Is there a complete gap above band 1 of a hexagonal lattice with plane group p6?

An atom in the infinite continuum has H = −∇² + V with

V = −4 [cos(2x − y) + cos(x − 2y) + cos(x + y)] − 4 [cos(3x − 2y) + cos(2x + y) + cos(x − 3y)].

The coordinates are the phases bᵢ·r of the cell's reciprocal basis, so ∇² = ∂x² + ∂x∂y + ∂y², with energies in units of ħ²b₁²/2m. Reciprocal vectors G = (h, j) have integer entries, and |G|² = h² + hj + j². Bound Δ = min E₂(k) − max E₁(k), over the whole Brillouin zone of the primitive cell.

Bounds are rounded outwards (lower ones down, upper ones up), and squared distances are rounded up. Percentages and bounds on Δ come from the printed numbers, unless marked “before rounding” or “by slope”.

Term by term, V ≥ v = −(4×3 + 4×3) = −24. Treated as separate oscillators (uncertified), the wells give Δ ≈ 10.

well at (in units of π) | per primitive cell | V | curvatures κ | quanta √(2κ) | lowest level
(0, 0) | 1 | −24.0 | 60.0, 60.0 | 11.0, 11.0 | −13.0
(0.95, 0.36) | 6 | −11.3 | 27.5, 47.3 | 7.42, 9.73 | −2.7

Symmetry and time reversal leave 1/6 of the zone, a triangle with corners Γ = (0, 0), K′ = (2/3, −1/3) and K = (1/3, 1/3), where |k|² ≤ 1/3. Plane waves up to a cutoff give upper bounds. On the rest H(k) ≥ d(G) = (|G| − |k|max)² − 24. If every d exceeds −4.8, subtracting Σ V|G⟩⟨G|V/(d + 4.8) over them (Schur) gives a lower matrix, whose levels below −4.8 are lower bounds at every k. Where a coarse search puts the edges, the two matrices give:

G² up to | waves | least d | E₁ at K′ | E₂ at Γ
3 | 13 | (√4 − 0.577)² − 24 ≈ −22.0 | ≤ −5.96, no lower bound | ≤ −3.38, no lower bound
4 | 19 | (√7 − 0.577)² − 24 ≈ −19.7 | ≤ −7.98, no lower bound | ≤ −3.99, no lower bound
13 | 55 | (√16 − 0.577)² − 24 ≈ −12.3 | ≤ −12.68, no lower bound | ≤ −4.81, no lower bound
27 | 97 | (√28 − 0.577)² − 24 ≈ −1.8 | [−16.66, −13.59] | [−9.20, −4.90]
49 | 187 | (√52 − 0.577)² − 24 ≈ 20.0 | [−13.824, −13.808] | [−4.91531, −4.91487]
81 | 301 | (√84 − 0.577)² − 24 ≈ 49.8 | [−13.81573, −13.81558] | [−4.91508, −4.91507]

With 301 waves, the symmetry points and corners show that Δ ≤ −4.91 + 13.82 = 8.91:

k | levels for V = 0 | E₁ | E₂
Γ | 0, 1 (×6) | [−13.82, −13.81] | [−4.92, −4.91]
M = (1/2, 0) | 1/4 (×2) | [−13.82, −13.81] | [−4.92, −4.91]
K′ | 1/3 (×3) | [−13.82, −13.81] | [−4.91, −4.90]

In between, use that H(k) − |k|² is affine in k. Cut the domain into six cells and freeze the lowest state of each centre. Its energy is at least E₁ and convex in k, so the corners prove E₁ ≤ −13.78:

corners | top Ritz value there
Γ, (1/3, −1/6), (1/6, 1/6) | −13.78, −13.78, −13.78
(1/6, 1/6), (1/3, −1/6), (1/3, 1/12) | −13.79, −13.78, −13.80
(1/6, 1/6), (1/3, 1/12), K | −13.79, −13.80, −13.78
(1/3, −1/6), (1/2, 0), (1/3, 1/12) | −13.78, −13.79, −13.80
(1/3, −1/6), K′, (1/2, 0) | −13.78, −13.78, −13.78
(1/3, 1/12), (1/2, 0), K | −13.80, −13.79, −13.78

For E₂, cut the domain afresh, and in each cell add to the lower matrix a large multiple of the projector on the centre's lowest state. That has rank one, so the least eigenvalue μ is still at most E₂. For any point c, μ − |k − c|² is concave in k, so its least value at the corners bounds the whole cell. With rounded entries this gives E₂ ≥ −4.95:

corners | μ there | c | squared distance to c | least difference
Γ, (1/3, −1/6), (1/6, 1/6) | −4.92, −4.92, −4.92 | (0.17, 0) | 0.03, 0.03, 0.03 | −4.95
(1/6, 1/6), (1/3, −1/6), (1/3, 1/12) | −4.92, −4.92, −4.92 | (0.25, 0) | 0.03, 0.03, 0.03 | −4.95
(1/6, 1/6), (1/3, 1/12), K | −4.92, −4.92, −4.91 | (0.25, 0.23) | 0.02, 0.02, 0.03 | −4.94
(1/3, −1/6), (1/2, 0), (1/3, 1/12) | −4.92, −4.92, −4.92 | (0.42, −0.08) | 0.03, 0.02, 0.03 | −4.95
(1/3, −1/6), K′, (1/2, 0) | −4.92, −4.91, −4.92 | (0.48, −0.15) | 0.03, 0.04, 0.03 | −4.95
(1/3, 1/12), (1/2, 0), K | −4.92, −4.92, −4.91 | (0.42, 0.15) | 0.02, 0.02, 0.03 | −4.94

Conversely, E₁ ≥ −13.81572 at Γ and E₂ ≤ −4.91507 there too, so Δ ≤ 8.90065. The slack is the distance to that, as a share of its size. Now bisect the worst cell repeatedly, each half keeping its parent's bound if that is better. Here the corner values and distances aren't rounded. For comparison, the last column uses only that √(E + 24) has slope at most 1 in k, with at least as many cells.

cells | max E₁ ≤ | min E₂ ≥ | Δ ≥ | slack | time | Δ ≥, by slope
1 + 1 | −13.70 | −5.03 | 8.67 | 2.6% | 56 ms | 3.86
6 + 6 | −13.785 | −4.942 | 8.843 | 0.65% | 0.4 s | 6.28
24 + 24 | −13.808 | −4.922 | 8.886 | 0.16% | 1.7 s | 7.58
100 + 100 | −13.8137 | −4.9155 | 8.8982 | 0.028% | 6.8 s | 8.24
400 + 100 | −13.81512 | −4.91541 | 8.89971 | 0.011% | 11 s | 8.57

So 8.89971 ≤ Δ ≤ 8.90065, and the gap is complete. Before rounding, the cutoff's uncertainty in the two levels behind the upper bound makes up 10% of this interval. The cells that could still hold the edges are too spread out to locate them. The oscillator estimate is about 1.1 times the gap.

The same proof at other depths gives:

V scaled by | max E₁ | min E₂ | Δ
0.25 | [−1.38, −1.36] | [−0.45, −0.44] | [0.91, 0.94]
0.5 | [−5.05, −5.04] | [−1.74, −1.73] | [3.30, 3.32]
0.75 | [−9.30, −9.28] | [−3.27, −3.26] | [6.01, 6.04]
1 | [−13.81572, −13.81512] | [−4.91541, −4.91507] | [8.89971, 8.90065]